Electron capture from Li²⁺ (n = 3) into N⁶⁺ (n = 6)

An electron in ℝ³ has H = −½Δ − 7/r_A − 3/r_B in atomic units, with A and B fixed R apart. In ξ = (r_A+r_B)/R and η = (r_B−r_A)/R, the level 7hσ of NLi⁹⁺ has axial angular momentum m = 0, one node in ξ and 5 nodes in η, and 8iσ has one more in η (the names are those of the united atom). How close do their energies E come for 15 ≤ R ≤ 22?

Bounds are rounded outwards (lower ones down, upper ones up). Percentages and the tables' bounds on the gap come from the printed numbers.

A's n = 6 parabolic state with n₁ = 1, n₂ = 4 has E ≈ −49/72 − 3/R − 81/(7R²) − 1026/(49R³), and B's n = 3 state with n₂ = 1 has E ≈ −1/2 − 7/R + 28/R³. To order 1/R these uncertified curves meet at 4/(13/72) = 22.2, and with all their terms at 17.7. Their combinations have 4 + 1 = 5 or 6 nodes in η.

With E = −2p²/R², 2r_Ar_B(H−E) is the sum of X = −∂(ξ²−1)∂ + p²(ξ²−1) − 10Rξ on ξ > 1 and Y = −∂(1−η²)∂ + p²(1−η²) − 4Rη on |η| < 1. Both levels use X's second eigenvalue α, with Y's sixth or seventh β. Those never coincide, so 7hσ and 8iσ can't cross. As α + β grows with p and vanishes at a level, the level is above a trial energy exactly when α + β > 0 there. On Laguerre and Legendre series, X and Y are diagonal plus a sum of squares. Dropping the squares beyond a cut gives exact floors under α and β, and zeroing the coefficients beyond it gives ceilings.
At R = 18.08 and p = 12.05, 7hσ has α ≤ −127.77 and β ≤ 127.71, so α + β ≤ −0.06, and 8iσ has α ≥ −127.8 and β ≥ 128.0, so α + β ≥ 0.2. In Y, 145.2(1−η²) − 72.32η crests at η = −0.25 with the value 154.2, 26.5 above 7hσ's β ≈ 127.7, so the electron has to tunnel from B to A.

At 18.08, cuts at N Laguerre and L Legendre terms give:
N | L | 7hσ | 8iσ | apart by at least | time
3 | 10 | [−1.72, −0.88] | [−1.53, −0.76] | overlap | 7 ms
3 | 12 | [−1.27, −0.88] | [−1.22, −0.82] | overlap | 7 ms
3 | 14 | [−0.939, −0.886] | [−0.904, −0.865] | overlap | 7 ms
4 | 16 | [−0.902, −0.887] | [−0.888, −0.884] | overlap | 9 ms
4 | 18 | [−0.88966, −0.88876] | [−0.88712, −0.88654] | 0.00164 | 9 ms
5 | 20 | [−0.88891, −0.88888] | [−0.88666, −0.88663] | 0.00222 | 9 ms

From 15 to 22 the two trade places. The last column has each one's probability (uncertified) of being on B's side of the crest in Y's potential.
R | 7hσ | 8iσ | gap ≤ | on B
15 | [−0.972, −0.971] | [−0.943, −0.942] | 0.030 | 0.90, 0.11
17.5 | [−0.9013, −0.9012] | [−0.8962, −0.8961] | 0.0052 | 0.88, 0.12
17.9 | [−0.8924, −0.8923] | [−0.8898, −0.8897] | 0.0027 | 0.66, 0.33
18.08 | [−0.888886, −0.888885] | [−0.886640, −0.886639] | 0.00225 | 0.40, 0.60
18.3 | [−0.8853, −0.8852] | [−0.8825, −0.8824] | 0.0029 | 0.13, 0.87
18.5 | [−0.8823, −0.8822] | [−0.8785, −0.8784] | 0.0039 | 0.05, 0.95
22 | [−0.844, −0.843] | [−0.818, −0.817] | 0.027 | <0.01, >0.99

A table says nothing between its rows, but the product RE falls as R grows, by the virial theorem. So on a stretch [x, y] the gap is at least (y × 8iσ's floor at y − x × 7hσ's ceiling at x)/y. For instance,
on [21.35, 22], (21.35×0.849 − 22×0.818)/22 ≥ 0.00591;
on [20.81, 21.35], (20.81×0.854 − 21.35×0.828)/21.35 ≥ 0.00440;
on [20.37, 20.81], (20.37×0.859 − 20.81×0.837)/20.81 ≥ 0.00383;
on [18.084, 18.103], (18.084×0.88881 − 18.103×0.88622)/18.103 ≥ 0.00165;
on [18.065, 18.084], (18.065×0.88916 − 18.084×0.88657)/18.084 ≥ 0.00165;
on [18.046, 18.065], (18.046×0.88951 − 18.065×0.88691)/18.065 ≥ 0.00166;
on [15.36, 15.83], (15.36×0.959 − 15.83×0.926)/15.83 ≥ 0.00452;
on [15, 15.36], (15×0.971 − 15.36×0.936)/15.36 ≥ 0.0122.
54 stretches prove a gap of at least 0.00150, 108 stretches (1.6 s) prove 0.00210, and 202 stretches (3.0 s) prove 0.00221. So the least gap is in [0.00221, 0.00225], which fixes it to 1.8%; its top end is 0.45% of Li²⁺'s n = 3 binding energy.

The slopes of the two series differ by 4/R² − 23.1/R³ − 147/R⁴ = 0.00694 at R = 18.1. With that, Landau–Zener theory (no bound) gives even odds of capture in one passage at the radial speed π(0.00225)²/(2 ln 2 × 0.00694) = 0.0017.